Lower bounds from spin-reflection positivity for a 16-site piece of the square lattice in the attractive Hubbard model

The sites, with one orbital each, lie on a square grid:

 1   2   3   4   5
 6   7   8   9  10  11
    12  13  14
    15  16

The 22 nearest-neighbour bonds are 1–2–3–4–5, 6–7–8–9–10–11, 12–13–14, 15–16, 1–6, 2–7, 3–8, 4–9, 5–10, 7–12, 8–13, 9–14, 12–15 and 13–16. The Hamiltonian is H = −Σ tᵢⱼhᵢⱼ + U Σ nᵢ↑nᵢ↓, where hᵢⱼ = Σσ (c†ᵢσ cⱼσ + h.c.) hops along a bond. The hopping tᵢⱼ is −0.2 on the diagonals 1–7, 2–6, 2–8, 3–7, 3–9, 4–8, 4–10, 5–9, 5–11, 6–12, 7–13, 8–12, 8–14, 9–13, 10–14, 12–16, 13–15 and 14–16, and 1 on the other bonds, with U = −1.

E(N) is the lowest energy of this finite lattice model with N electrons. We certify E(4) and its even neighbours.

Bounds are rounded outwards (lower ones down, upper ones up), unless marked ≈. Differences and percentages come from the printed numbers, and errors marked < are rounded up.

Every multiplet of 4 electrons has a state with two of each spin. Its amplitudes form a 120×120 matrix W, indexed by the up and down occupations a and b. H acts as L(W) = TW + WT + D∘W, where T is the one-body operator for two spinless fermions, ∘ multiplies entries and D(a, b) = −a·b. So D is minus a Gram matrix.

Replacing a Hermitian W by |W| can't raise that term and changes no other, so some lowest state has W₀ ⪰ 0 (Lieb). If W ≻ 0 and L(W) ⪰ eW, then E(4) tr(W₀W) = tr(W₀L(W)) ≥ e tr(W₀W). This matrix form of Barta's bound needs only 120×120 factorizations for 14,400 amplitudes. The one-electron levels are −2.624, −2.014, −1.859, −1.276, −1.183, −0.800, −0.666, −0.441, −0.292, 0.258, 0.482, 0.860, 1.280, 2.173, 2.489 and 3.613. W = 1 has L(W) = 2T − 2, so the lowest two give e ≈ 2×(−4.638) − 2 = −11.276. The best determinant found gives −9.62305 and a converged Lanczos vector −9.69837. Errors below are measured from the latter, as shares of the correlation energy between the two, 0.07532.

The matrix exp(−βT) is a number-projected BCS state, and multiplying its entries by exp(−gD), a Gutzwiller factor, keeps it positive. With tr W² = 1 and δ = 10⁻⁷ added to the diagonal, the largest e and the Rayleigh quotient bracket E(4) (a dash is below −100):

β | g = 0 | g = 0.05 | g = 0.1 | g = 0.2 | g = 0.3
0.3 | [−10.42, −6.3] | [−10.45, −6.2] | [−10.47, −6.1] | [−10.52, −5.8] | [−10.56, −5.5]
0.5 | [−10.17, −7.6] | [−10.19, −7.5] | [−10.22, −7.4] | [−10.26, −7.2] | [−10.31, −6.9]
0.7 | [−22, −8.4] | [−10.04, −8.3] | [−10.06, −8.2] | [−10.11, −8.0] | [−10.15, −7.8]
1.5 | [–, −9.40] | [−29, −9.40] | [−11.5, −9.39] | [−9.86, −9.34] | [−9.89, −9.24]
3 | [–, −9.58] | [−38, −9.606] | [−21, −9.621] | [−14.7, −9.623] | [−12.4, −9.58]
10 | [–, −9.615] | [−69, −9.640] | [−48, −9.658] | [−34, −9.670] | [−28, −9.646]

The best lower bound here, at β = 1.5 and g = 0.2, errs by 215%, and the best upper bound, at β = 10 and g = 0.2, by 38%. The latter state's own lower bound is worse than that of W = 1. Lanczos vectors grown from W = 1 needn't be positive, so δ is tuned for their lower bounds.

steps | least eigenvalue of W | δ | E(4) ≥ | error | E(4) ≤ | error
4 | −0.04 | 0.1 | −10.27 | 759% | −8.251 | >1000%
8 | −0.01 | 0.1 | −9.93 | 308% | −9.558 | 186%
12 | −0.003 | 0.1 | −9.94 | 321% | −9.654 | 59%
16 | −0.002 | 0.1 | −10.14 | 586% | −9.6938 | 6.1%
24 | −2×10⁻⁵ | 0.001 | −9.722 | 31% | −9.69835 | 0.027%
32 | 6×10⁻⁶ | 3×10⁻⁴ | −9.7022 | 5.1% | −9.69837 | <0.02%

After 88 Lanczos steps, W's eigenvalues begin 0.977, 0.156, 0.082, 0.070 and 0.053. With δ = 10⁻⁷ it proves −9.69838 ≤ E(4) ≤ −9.69837, in 0.09 s. Other sectors go the same way.

N | size of W | free electrons | E(N) ≥ | E(N) ≤ | E(N) − E(N − 2)
2 | 16 | −5.248 | −5.3832 | −5.3831 | –
4 | 120 | −9.276 | −9.6984 | −9.6983 | [−4.3153, −4.3151]
6 | 560 | −12.994 | −13.7760 | −13.7759 | [−4.0777, −4.0775]

So at N = 4 the next pair costs 0.2374 to 0.2378 more than the last, against 0.310 for free electrons.